Moment hierarchy for the spin-1/2 Heisenberg model on the bond-decorated CdSO₄ net, J = (1, 1)

Spins 1/2 sit on the infinite CdSO₄ net with an extra site on every bond. Its 3D cell has six sites (A1, A2, B1, B2, C1, C2), and B1(−1,0,0) is B1 shifted by (−1,0,0) cells. Each cell's eight bonds form two symmetry classes:
class 1, J₁ = 1: A1–B1, A1–B1(−1,0,0), A2–B2, A2–B2(0,1,0) (making chains)
class 2, J₂ = 1: A1–C1, A1–C2, A2–C1, A2–C2(0,0,−1) (making chains)
H = Σ J Sᵢ·Sⱼ counts each bond once, with ħ = 1. Bound the ground-state energy per site, e.

Bounds and proved ranges are rounded outwards (lower ends down, upper ends up), and a tiny safety margin can shift even round values. Gaps and percentages come from the printed numbers.

Let c₁, c₂ be the means of ⟨S·S⟩ over each class. Then e = (2/3)c₁ + (2/3)c₂. Squares give a first bound. Their four-spin terms cancel by S×S = iS, and an unbonded pair is given its extreme S·S.
Let S be A1's spin, and L₁ the sum over B1, B1(−1,0,0) and L₂ the sum over C1, C2. For U = −3S − 0.5 L₁ − 0.5 L₂ + iS×(L₁ + L₂) and V = 1.5 + S·(L₁ + L₂),
  0 ≤ U†·U + V² = 9 + 10S·L₁ + 10S·L₂ + L₁² + 2L₁·L₂ + L₂².
On average S·L₁ = 2c₁, S·L₂ = 2c₂, L₁² ≤ 2, L₁·L₂ ≤ 1 and L₂² ≤ 2, so 20c₁ + 20c₂ ≥ −15.
Multiplying by 1/30 gives e ≥ −0.5000.

Any state bounds e from above. These repeat a unit along the given cell vectors, perhaps with commuting or disjoint gates on top, so that interval arithmetic can evaluate them on the infinite lattice.
optimized unit | repeated by | e ≤
six unentangled spins | (1,0,0) (0,1,0) (0,0,1) | −0.3333
six spins with 8 commuting gates exp(−iθSᶻSᶻ), one a bond, in local axes | (1,0,0) (0,1,0) (0,0,1) | −0.4619
one 12-site cluster | (1,1,0) (1,−1,0) (0,0,1) | −0.4354
one 12-site cluster joined by three 4-site gates | (1,0,0) (0,2,0) (0,0,1) | −0.4729

The matrix ⟨P†Q⟩ over any list of operators is positive semidefinite in every state. A ground state averaged over symmetries keeps its energy, so entries can be equated under translations and 16 point operations, and many vanish or coincide by spin symmetries and time reversal. Optimizing over the remaining entries, or moments, is a semidefinite program, whose dual certificate is verified in interval arithmetic. Lists are centred on A1, B1 and C1, with 1 included, and reach is the sum of an operator's sites' distances from the centre, in bonds. For example, with A1, B1, C1 as sites 0 to 2, the matrix's real part, summed over components, includes
P \ Q | S₀ | S₁ | S₂ | iS₀×S₁ | iS₀×S₂
S₀ | 3/4 | c₁ | c₂ | −c₁ | −c₂
S₁ | c₁ | 3/4 | ⟨S₁·S₂⟩ | c₁ | 0
S₂ | c₂ | ⟨S₁·S₂⟩ | 3/4 | 0 | c₂
iS₀×S₁ | −c₁ | c₁ | 0 | 3/8 − (1/2)c₁ | (1/2)⟨S₁·S₂⟩
iS₀×S₂ | −c₂ | 0 | c₂ | (1/2)⟨S₁·S₂⟩ | 3/8 − (1/2)c₂

rung | operators added (how many at each centre) | moments | e ≥ | relative gap to −0.4729 | uncertified c₁, c₂ | seconds
1 | Sᵢ to reach 1 (5+3+3) | 7 | −1.0001 | 111% | −0.75, −0.75 | <0.1
2 | Sᵢ to reach 5 (69+51+51) | 189 | −1.0001 | 111% | −0.75, −0.75 | 0.1
3 | Sᵢ·Sⱼ on bonds to reach 5 (20+14+14) | 233 | −0.6667 | 41% | −0.50, −0.50 | 0.1
4 | Sᵢ×Sⱼ on bonds to reach 7 (32+32+32) | 445 | −0.5154 | 9.0% | −0.39, −0.39 | 0.4
5 | rank-2 SᵢSⱼ on bonds to reach 5 (20+14+14) | 445 | −0.5154 | 9.0% | −0.39, −0.39 | 0.4
6 | products of spins two steps apart to reach 4 (66+57+57) | 989 | −0.4894 | 3.5% | −0.37, −0.37 | 1
7 | three-spin products to reach 3 (40+28+28) | 1369 | −0.4821 | 1.9% | −0.36, −0.36 | 2
8 | Sᵢ to reach 6 (99+103+101); Sᵢ·Sⱼ on bonds to reach 7 (32+32+32); Sᵢ×Sⱼ on bonds to reach 9 (68+50+50); rank-2 SᵢSⱼ on bonds to reach 7 (32+32+32); products of spins two steps apart to reach 8 (246+219+219); three-spin products to reach 5 (40+52+52) | 4427 | −0.4816 | 1.8% | −0.36, −0.36 | 50
Rank 2 is the symmetric traceless part of the tensor product, and pairs two steps apart get all three products. Three-spin products live on connected triples, as Sᵢ(Sⱼ·Sₖ) and Sᵢ·(Sⱼ×Sₖ). The levels of a four-arm star require 2c₁ + 2c₂ ≥ −1.5, but rungs 1, 2, 3, 4 and 5 have −3.00, −3.00, −2.00, −1.56 and −1.56. Rung 6 has −1.48.

Starting from rung 7's −0.4821, each group of operators is either dropped or extended by one shell, and the extensions' gains were used to choose rung 8:
operators | e ≥ if dropped | next reach (how many) | moments | e ≥ if extended
Sᵢ | −0.4848 | 6 (99+103+101) | 1724 | −0.4821
Sᵢ·Sⱼ on bonds | −0.4822 | 7 (32+32+32) | 1497 | −0.4821
Sᵢ×Sⱼ on bonds | −0.4902 | 9 (68+50+50) | 1749 | −0.4820
rank-2 SᵢSⱼ on bonds | −0.4821 | 7 (32+32+32) | 1497 | −0.4821
products of spins two steps apart | −0.4836 | 6 (138+111+111) | 1984 | −0.4819
three-spin products | −0.4894 | 5 (40+52+52) | 1599 | −0.4820
Dropping Sᵢ×Sⱼ on bonds costs most, 0.0081 or 88% of that rung's gap. Adding Sᵢ·Sⱼ on bonds gained 0.3334 at first, but only 0.0001 of that is lost by dropping them now.

Rung 8 raises the −0.5000 worked out above to −0.4816, with a separate certificate that isn't printed. So −0.4816 ≤ e ≤ −0.4729, which is 0.1396 to 0.1483 below the unentangled state's −0.3333. Quantum Monte Carlo on 1536 sites at temperature 1/40 gives an uncertified −0.4751 ± 0.0001, 75% of the way from the lower bound to the upper. Minimizing and maximizing a mean under rung 7 and e ≤ −0.4729 bounds it too.
symmetry-averaged mean | rung 8, uncertified | best trial state | proved range
c₁ | −0.361 | −0.354 | −0.405 to −0.304
c₂ | −0.361 | −0.355 | −0.405 to −0.304
S·S on A1–A2 (2 steps) | 0.159 | not run | 0.072 to 0.214
S·S on A1–A1(1,0,0) (2 steps) | 0.159 | not run | 0.072 to 0.214
S·S on A1–B2 (3 steps) | −0.162 | not run | −0.239 to −0.057
S·S on A1–C1(1,0,0) (3 steps) | −0.162 | not run | −0.239 to −0.057
S·S on A1–A2(1,0,0) (4 steps) | 0.126 | not run | not run

At other values of the spin S, rung 7 and a state with commuting gates, its repeating unit and angles chosen afresh for each row, give these bounds, beside the rung's uncertified means, all divided by S²:
S | e/S² ≥ | e/S² ≤ | relative gap | c₁ | c₂ | S·S on A1–A2
1 | −1.6237 | −1.5732 | 3.2% | −1.22 | −1.22 | 0.77
3/2 | −1.5235 | −1.4894 | 2.3% | −1.14 | −1.14 | 0.84
2 | −1.4745 | −1.4489 | 1.8% | −1.11 | −1.11 | 0.88
5/2 | −1.4455 | −1.4251 | 1.4% | −1.08 | −1.08 | 0.90
3 | −1.4264 | −1.4094 | 1.2% | −1.07 | −1.07 | 0.91